Building a superpotential for a regularized Yukawa well, one function at a time

In the continuum in three dimensions, H = −∇² + V(r) (ħ = 1, mass ½), with V(r) = −20(e^(−r) − e^(−3r))/r. Bound the lowest level E with ℓ = 0 and with ℓ = 1 by factorizing H. Errors are relative to the binding energy.

Bounds are rounded outwards (lower ones down, upper ones up). Errors come from the printed numbers, unless stated otherwise.

For ℓ = 0 and any φ(r), let A = d/dr − 1/r + φ. On reduced radial functions H = A†A + L, where L = V + φ′ + 2φ/r − φ², so E ≥ inf L (Barta), as A†A ≥ 0. If the solution of Au = 0 has a finite norm and energy, it gives the upper bound ⟨L⟩. Maximizing inf L is a convex problem. Of 27 candidate terms, each step adds the one that does best and can be rounded and proved in interval arithmetic, with near ties going to the shorter formula. A few of the others, picked by rank, are compared with it, using unrounded and uncertified optima. The tables give each step's bounds, L at a few radii, and the time to round and prove the lower bound. Errors are measured from the middle of the node count's interval.

1. Alone, r e^(−2r) leaves an error of 22%. Using r/(0.25 + r²) instead would make it about the same, and using r/√(0.01 + r²) instead would make it 1.2 times as large. With φ = 12r e^(−2r), L = −20e^(−r)/r + 36e^(−2r) − 24r e^(−2r) + 20e^(−3r)/r − 144r²e^(−4r) ≥ −11.41, tightest at r ≈ 0.47.
2. Adding r/(4 + r²) removes 81% of the error. That gain would be 98% as large with r e^(−0.25r²), under 1% with 1/√r and under 1% with a constant. With φ = 7.7r e^(−2r) + 9.6r/(4 + r²), L = 28.8/(4 + r²) − 20e^(−r)/r − 111.36r²/(4 + r²)² + 23.1e^(−2r) − 15.4r e^(−2r) − 147.84r²e^(−2r)/(4 + r²) + 20e^(−3r)/r − 59.29r²e^(−4r) ≥ −9.73, tightest at r ≈ 0 and 0.62. Here u = r (4 + r²)^(−4.8) exp(1.925e^(−2r) + 3.85r e^(−2r)).
3. Adding r/√(0.01 + r²) removes 90% of the error. That gain would be 95% as large with e^(−2r), 91% with r/(0.01 + r²) and 69% with r e^(−4r²). With φ = 5.7r e^(−2r) + 10.7r/(4 + r²) + 0.203r/√(0.01 + r²), φ′ = 5.7(1 − 2r)e^(−2r) − 10.7(2 + r)(r − 2)/(4 + r²)² + 2.03/(1 + 100r²)^(3/2) and L ≥ −9.372, tightest at r ≈ 0.26 and 0.72.
4. Adding r e^(−r) removes 78% of the error. That gain would be 93% as large with r e^(−r²). With φ = 7.4r e^(−2r) + 13.67r/(4 + r²) + 0.1365r/√(0.01 + r²) − 1.9628r e^(−r), φ′ = 7.4(1 − 2r)e^(−2r) − 13.67(2 + r)(r − 2)/(4 + r²)² + 1.365/(1 + 100r²)^(3/2) + 1.9628(r − 1)e^(−r) and L ≥ −9.3412, tightest at r ≈ 0, 0.29, 0.55 and 1.0.
5. Adding 1/r removes 36% of the error. That gain would be 99.5% as large with 1/√r. With φ = 7.7r e^(−2r) + 14.08r/(4 + r²) + 0.112r/√(0.01 + r²) − 2.2286r e^(−r) + 0.00001/r, φ′ = 7.7(1 − 2r)e^(−2r) − 14.08(2 + r)(r − 2)/(4 + r²)² + 1.12/(1 + 100r²)^(3/2) + 2.2286(r − 1)e^(−r) − 0.00001/r² and L ≥ −9.338, tightest at r ≈ 0.21 and 0.57.

A validated node count gives −9.3323351 < E < −9.3323350.
step | lower | error | upper | error | L(0.08) | L(0.28) | L(0.51) | L(0.84) | L(2) | time
1 | −11.41 | 22% | u ∉ L² | – | −5.75 | −10.11 | −11.36 | −8.94 | −1.74 | 30 ms
2 | −9.73 | 4.3% | −9.319 | 0.14% | −8.82 | −9.02 | −9.66 | −9.48 | −6.26 | 60 ms
3 | −9.372 | 0.43% | −9.33163 | 0.0076% | −8.719 | −9.367 | −9.356 | −9.362 | −8.082 | 0.1 s
4 | −9.3412 | 0.095% | −9.332305 | 0.00032% | −9.012 | −9.3407 | −9.3410 | −9.3395 | −9.024 | 0.3 s
5 | −9.338 | 0.061% | −9.332324 | 0.00012% | −9.185 | −9.3337 | −9.3374 | −9.3333 | −9.100 | 0.4 s

Refitting without one term multiplies the final unrounded error by 25 (r e^(−2r)), 27 (r/(4 + r²)), 6.1 (r/√(0.01 + r²)), 6.9 (r e^(−r)) and 1.6 (1/r). At step 3 the dual optimum (uncertified), the lowest-energy distribution that these terms can't rule out, puts probabilities 0.38 and 0.62 at r ≈ 0.247 and 0.730. Its ⟨r⟩ ≈ 0.546 and ⟨V⟩ ≈ −15.7 compare with the true 0.556 and −15.6.

For ℓ = 1, L = V + φ′ + 4φ/r − φ².

1. Alone, 1/(5 + r) leaves an error of 47%. Using e^(−0.2r) instead would make it 1.1 times as large, and using a constant instead would make it 1.6 times as large. With φ = 14/(5 + r), L = 56/(r(5 + r)) − 210/(5 + r)² − 20e^(−r)/r + 20e^(−3r)/r ≥ −3.16, tightest at r ≈ 0.76. Here u = r² (5 + r)⁻¹⁴.
2. Adding e^(−2r) removes 97% of the error. That gain would be 98% as large with r/(0.04 + r²). With φ = 16.12/(5 + r) − 2.75e^(−2r), L = 64.48/(r(5 + r)) − 275.9744/(5 + r)² − 20e^(−r)/r − 11e^(−2r)/r + 5.5e^(−2r) + 88.66e^(−2r)/(5 + r) + 20e^(−3r)/r − 7.5625e^(−4r) ≥ −2.18, tightest at r ≈ 0.55 and 1.4. Here u = r² (5 + r)^(−16.12) exp(−1.375e^(−2r)).
3. Adding r/(0.04 + r²) removes 49% of the error. That gain would be 93% as large with e^(−5r). With φ = 17.2/(5 + r) − 1.77e^(−2r) − 0.33r/(0.04 + r²), φ′ = −17.2/(5 + r)² + 3.54e^(−2r) + 8.25(1 + 5r)(5r − 1)/(1 + 25r²)² and L ≥ −2.164, tightest at r ≈ 1.1.

A validated node count gives −2.147222 < E < −2.147221.
step | lower | error | upper | error | L(0.3) | L(0.63) | L(1) | L(1.6) | L(3) | time
1 | −3.16 | 47% | −1.99 | 7.3% | 5.46 | −2.95 | −2.86 | −1.94 | −1.28 | 30 ms
2 | −2.18 | 1.5% | −2.14658 | 0.030% | −1.756 | −2.173 | −2.164 | −2.171 | −1.925 | 70 ms
3 | −2.164 | 0.78% | −2.14673 | 0.023% | −2.099 | −2.160 | −2.164 | −2.154 | −1.986 | 0.1 s

At step 3 the dual optimum (uncertified), the lowest-energy distribution that these terms can't rule out, puts probabilities 0.1568 and 0.8432 at r ≈ 0.4159 and 1.114. Its ⟨r⟩ ≈ 1.00 and ⟨V⟩ ≈ −7.24 compare with the true 1.10 and −7.11.

These factorizations alone put the excitation energy between 7.168 and 7.192.